Two electrons on a sphere, between two solvable couplings

Two electrons on the surface of a sphere in ℝ³ have H = −½(∇₁² + ∇₂²) + V, with V = 30/r along the chord r, for unit radius. For a radius of 30 bohr the energy is E/900 hartree. E is the lowest level of symmetry ¹D°, whose states are functions of r times (x₁y₂ − x₂y₁)(z₁ − z₂) + (x₁z₂ − x₂z₁)(y₁ − y₂).

Bounds are rounded outwards (lower ones down, upper ones up), and λ's fraction of the way between the solvable couplings is rounded down. Relative errors come from the printed numbers.

Write the state as f(r) times the free state with orbital momenta 1 and 2. On f, H = 4 + K + V, and means ⟨…⟩ have the weight r⁵(4 − r²) on [0, 2]. Here Krᵏ = ¼k(k + 8) rᵏ − k(k + 4) rᵏ⁻². With V = λ/r and ε = E − 4, f = Σcₖrᵏ needs k(k + 4)cₖ = λcₖ₋₁ + [¼(k − 2)(k + 6) − ε]cₖ₋₂, with c₀ = 1.

To end at degree 5 the series needs ε = 65/4, and then c₁ = (1/5)λ, c₂ = −65/48 + (1/60)λ², c₃ = −(997/5040)λ + (1/1260)λ³, c₄ = 975/2048 − (971/80640)λ² + (1/40320)λ⁴, c₅ = (1328053/29030400)λ − (1483/3628800)λ³ + (1/1814400)λ⁵ and c₆ = −1105/32768 + (2813683/1741824000)λ² − (533/62208000)λ⁴ + (1/108864000)λ⁶. The largest zero of c₆, λ ≈ 26.1386, gives the nodeless ground state f ≈ 1 + 5.228r + 10.03r² + 9.003r³ + 3.827r⁴ + 0.6222r⁵.

To end at degree 6 the series needs ε = 21, and then c₁ = (1/5)λ, c₂ = −7/4 + (1/60)λ², c₃ = −(11/42)λ + (1/1260)λ³, c₄ = 7/8 − (37/2240)λ² + (1/40320)λ⁴, c₅ = (59/630)λ − (179/302400)λ³ + (1/1814400)λ⁵, c₆ = −21/160 + (977/241920)λ² − (493/36288000)λ⁴ + (1/108864000)λ⁶ and c₇ = −(5807/776160)λ + (1381/15523200)λ³ − (1/4752000)λ⁵ + (1/8382528000)λ⁷. The largest zero of c₇, λ ≈ 34.2716, gives likewise f ≈ 1 + 6.854r + 17.83r² + 22.97r³ + 15.69r⁴ + 5.440r⁵ + 0.7540r⁶.

ε(λ) is concave, being a minimum of linear functions, and λ = 30 lies at least 0.47478 of the way from 26.1386 to 34.2716, so ε ≥ 65/4 + 0.47478 × 19/4 ≥ 18.5052. The two exact states, used as trial states, give the tangents 65/4 + 3.8614 × 0.58905 ≤ 18.5246 and 21 − 4.2716 × 0.57955 ≤ 18.5244, whose slopes are their means of 1/r.

At λ = 30 itself, take ε = 18.47, the best from a scan, and stop at degree 6, working with exact coefficients and rounding only for display:
f ≈ 1 + 6r + 13.461r² + 14.595r³ + 8.0171r⁴ + 2.0299r⁵ + 0.15046r⁶
(K + V − 18.47)f ≈ 0.007240r⁵ + 0.3807r⁶.
Both are positive, so Barta gives ε ≥ 18.47.
With 18.84 and degree 5:
f ≈ 1 + 6r + 13.43r² + 14.446r³ + 7.7344r⁴ + 1.7567r⁵
(K + V − 18.84)f ≈ −0.2023r⁴ − 4.550r⁵.
Their signs differ everywhere, so the mean energy is lower and ε ≤ 18.84.

⟨Krᵏ⟩ = 0 and ⟨r⟩ = 32/21 give ⟨r²⟩ = 12/5, ⟨r³⟩ = 128/33, ⟨r⁴⟩ = 32/5, ⟨r⁵⟩ = 1536/143, ⟨r⁶⟩ = 128/7, ⟨r⁷⟩ = 2048/65 and ⟨r⁸⟩ = 384/7, and so on. So Barta's unrounded f has ⟨f²⟩ ≈ 37908, mean 18.47 + 0.044869027 and variance 0.00011876. The series ends at degree 7 with one change of sign at λ ≈ 29.65, where the second level is therefore at least 105/4, and it rises with λ, so Temple subtracts 0.00011876/(105/4 − 18.514869027).

Against the estimate ε ≈ 18.51485415 from 14 powers:
method | ε | relative error
chord | ≥ 18.5052 | 0.052%
series of degree 6 | ≥ 18.47 | 0.24%
Temple | ≥ 18.51485367 | 2.6×10⁻⁶%
better tangent | ≤ 18.5244 | 0.052%
series of degree 5 | ≤ 18.84 | 1.8%
mean of Barta's f | ≤ 18.514870 | 8.6×10⁻⁵%
Hence 22.51485367 ≤ E ≤ 22.514870.